Free energy of the six-state Potts antiferromagnet on the stacked kagome lattice

The infinite stacked kagome lattice has sites A, B and C in each cell (x,y,z). The bonds are A–A(0,0,1), A–B, A–B(−1,0,0), A–C, A–C(0,−1,0), B–B(0,0,1), B–C, B–C(1,−1,0), C–C(0,0,1) and their translates, where a bare letter means cell 0. Each site has one of the colours a, b, c, d, e, f, and δᵢⱼ is 1 for equal colours and 0 otherwise. The Boltzmann weight has a factor (1/4)^δᵢⱼ for each bond. Z sums these weights on a box of N sites with free boundaries. Bound p = lim (ln Z)/N, which is −βf per site.

Bounds are rounded outwards (lower ones down, upper ones up). Gaps and percentages come from the printed numbers.

The best product state found is uniform. By Gibbs–Bogoliubov, p is at least any state's entropy plus its mean log weight, here ln 6 + (1/2) ln(1/4), so p ≥ 1.0986.

Order the sites by z, then y, then x, then letter, and write the weight as a product of one factor W per site, which depends on that site and on a few earlier ones, its shield. Summing over the last site turns its W into a number R(shield), and so on backwards, so each site multiplies Z by between min R and max R. Moving a positive factor from some sites in one W to their translates in another leaves p unchanged, and can make R more even. Each site is numbered 0, and its shield 1, 2, … is the first k of its list.
A: B(−1,0,0), C(0,−1,0), A(0,0,−1), C(1,−1,0), C(0,0,−1), B(0,0,−1), A(0,1,−1), B(−1,1,−1)
B: A, C(1,−1,0), B(0,0,−1), C(0,0,−1), A(1,0,−1), C(2,−1,0), A(0,1,−1), C(1,0,−1)
C: B, A, C(0,0,−1), A(0,1,−1), B(−1,1,−1), C(−1,0,0), C(0,1,−1), B(0,1,−1)
Shield states are listed up to permuting the colours.

With nothing moved, only the sites that interact with site 0 matter.
A: W = (1/4)^(δ₀₁ + δ₀₂ + δ₀₃), so R(aaa) = 1/64 + 5 = 321/64, R(aab) = R(aba) = R(abb) = 1/16 + 1/4 + 4 = 69/16, R(abc) = 3×1/4 + 3 = 15/4.
B: W = (1/4)^(δ₀₁ + δ₀₂ + δ₀₃), so R(aaa) = 1/64 + 5 = 321/64, R(aab) = R(aba) = R(abb) = 1/16 + 1/4 + 4 = 69/16, R(abc) = 3×1/4 + 3 = 15/4.
C: W = (1/4)^(δ₀₁ + δ₀₂ + δ₀₃), so R(aaa) = 1/64 + 5 = 321/64, R(aab) = R(aba) = R(abb) = 1/16 + 1/4 + 4 = 69/16, R(abc) = 3×1/4 + 3 = 15/4.
Hence 15/4 × 15/4 × 15/4 ≤ e^(3p) ≤ 321/64 × 321/64 × 321/64, and 1.321 ≤ p ≤ 1.613.

At k = 3, move factors from 1,2 of A to 0,2 of B and 1,2 of C to 0,1 of B.
A: W = (1/4)^(δ₀₁ + δ₀₂ + δ₀₃) · (6/7)^δ₁₂, so R(aaa) = 3/224 + 5×6/7 = 963/224, R(aab) = 3/56 + 3/14 + 4×6/7 = 207/56, R(aba) = R(abb) = 1/16 + 1/4 + 4 = 69/16, R(abc) = 3×1/4 + 3 = 15/4.
B: W = (1/4)^(δ₀₁ + δ₀₂ + δ₀₃) · (7/6)^(δ₀₁ + δ₀₂), so R(aaa) = 0.021 + 5 = 5.021, R(aab) = 0.085 + 0.250 + 4 = 4.335, R(aba) = R(abb) = 0.073 + 0.292 + 4 = 4.365, R(abc) = 2×0.2917 + 0.2500 + 3 ≈ 3.833.
C: W = (1/4)^(δ₀₁ + δ₀₂ + δ₀₃) · (6/7)^δ₁₂, so R(aaa) = 3/224 + 5×6/7 = 963/224, R(aab) = 3/56 + 3/14 + 4×6/7 = 207/56, R(aba) = R(abb) = 1/16 + 1/4 + 4 = 69/16, R(abc) = 3×1/4 + 3 = 15/4.
Hence, rounding outwards, 207/56 × 3.833 × 207/56 ≤ e^(3p) ≤ 69/16 × 5.022 × 69/16, and 1.319 ≤ p ≤ 1.513.

At k = 5, move factors from 1,2 of A to 0,2 of B; 1,3 of A to 0,5 of B; 2,3 of A to 0,4 of C; 2,3 of B to 0,5 of C; 2,3 of C to 0,5 of A; 1,2 of C to 0,1 of B and 1,3 of C to 0,4 of B.
A: W = (1/4)^(δ₀₁ + δ₀₂ + δ₀₃) · (10/11)^(−δ₀₅ + δ₁₂ + δ₁₃ + δ₂₃). The 52 sums run from R(aaaaa) = 0.0129 + 5×0.7513 ≈ 3.769 to R(aabac) = 0.057 + 0.227 + 1 + 3×0.909 = 4.011.
B: W = (1/4)^(δ₀₁ + δ₀₂ + δ₀₃) · (11/10)^(δ₀₁ + δ₀₂ + δ₀₄ + δ₀₅) · (7/8)^δ₂₃. The 52 sums run from R(abbbb) = 0.2406 + 0.0728 + 4×0.8750 ≈ 3.813 to R(aaabb) = 0.0165 + 1.0588 + 4×0.8750 ≈ 4.575.
C: W = (1/4)^(δ₀₁ + δ₀₂ + δ₀₃) · (11/10)^(δ₀₄ − δ₁₂ − δ₁₃ − δ₂₃) · (8/7)^δ₀₅. The 52 sums run from R(aaaaa) = 0.0148 + 5×0.7513 ≈ 3.771 to R(aabcc) = 0.057 + 0.227 + 1.143 + 3×0.909 = 4.154.
Hence, rounding outwards, 3.769 × 3.813 × 3.771 ≤ e^(3p) ≤ 4.012 × 4.576 × 4.155, and 1.330 ≤ p ≤ 1.445.

Next, arbitrary moved factors are optimized for each side separately, the lower one by a local search. The upper bound is then the Markov entropy decomposition, which replaces the entropy per site by that of a site given its shield. Gaps are relative to Δ = p − 1.0986, the gain over uniformly random states, which is 0.281 at the midpoint of the best bounds.
k | shield states | p ≥ | p ≤ | gap/Δ | time
3 | 15 | 1.328 | 1.513 | 66% | 0.06 s
4 | 45 | 1.337 | 1.470 | 47% | 0.09 s
5 | 156 | 1.346 | 1.418 | 26% | 0.1 s
6 | 609 | 1.355 | 1.399 | 16% | 0.3 s
7 | 2,628 | 1.360 | 1.397 | 13% | 1 s
8 | 12,333 | 1.363 | 1.396 | 12% | 8 s

Adding C(0,0,−1) for A, A(1,0,−1) for B and B(−1,1,−1) for C at k = 5 divides the gap by 1.8, while adding B(−1,1,−1) for A, C(1,0,−1) for B and B(0,1,−1) for C at k = 8 removes 11% of it. The Bethe approximation, 1.3912, is not excluded by the bounds. At k = 5, the upper bound is 1.613 with nothing moved, no better with one-site factors, 1.421 with pairs and 1.418 with triples, as with all factors.

The local distribution that attains the k = 8 upper bound has, uncertified, ⟨δᵢⱼ⟩ = 0.045, against 0.167 in the product state. With the weight (1/4)^(δᵢⱼ) changed to w^(δᵢⱼ), the bounds on p are these.
w | product state ≥ | k = 5 ≥ | k = 5 ≤
1/10 | 0.816 | 1.214 | 1.344
1/6 | 0.926 | 1.277 | 1.376
1/5 | 0.991 | 1.306 | 1.393
1/4 | 1.098 | 1.346 | 1.418
1/3 | 1.242 | 1.408 | 1.459
2/5 | 1.333 | 1.454 | 1.493
3/5 | 1.536 | 1.578 | 1.593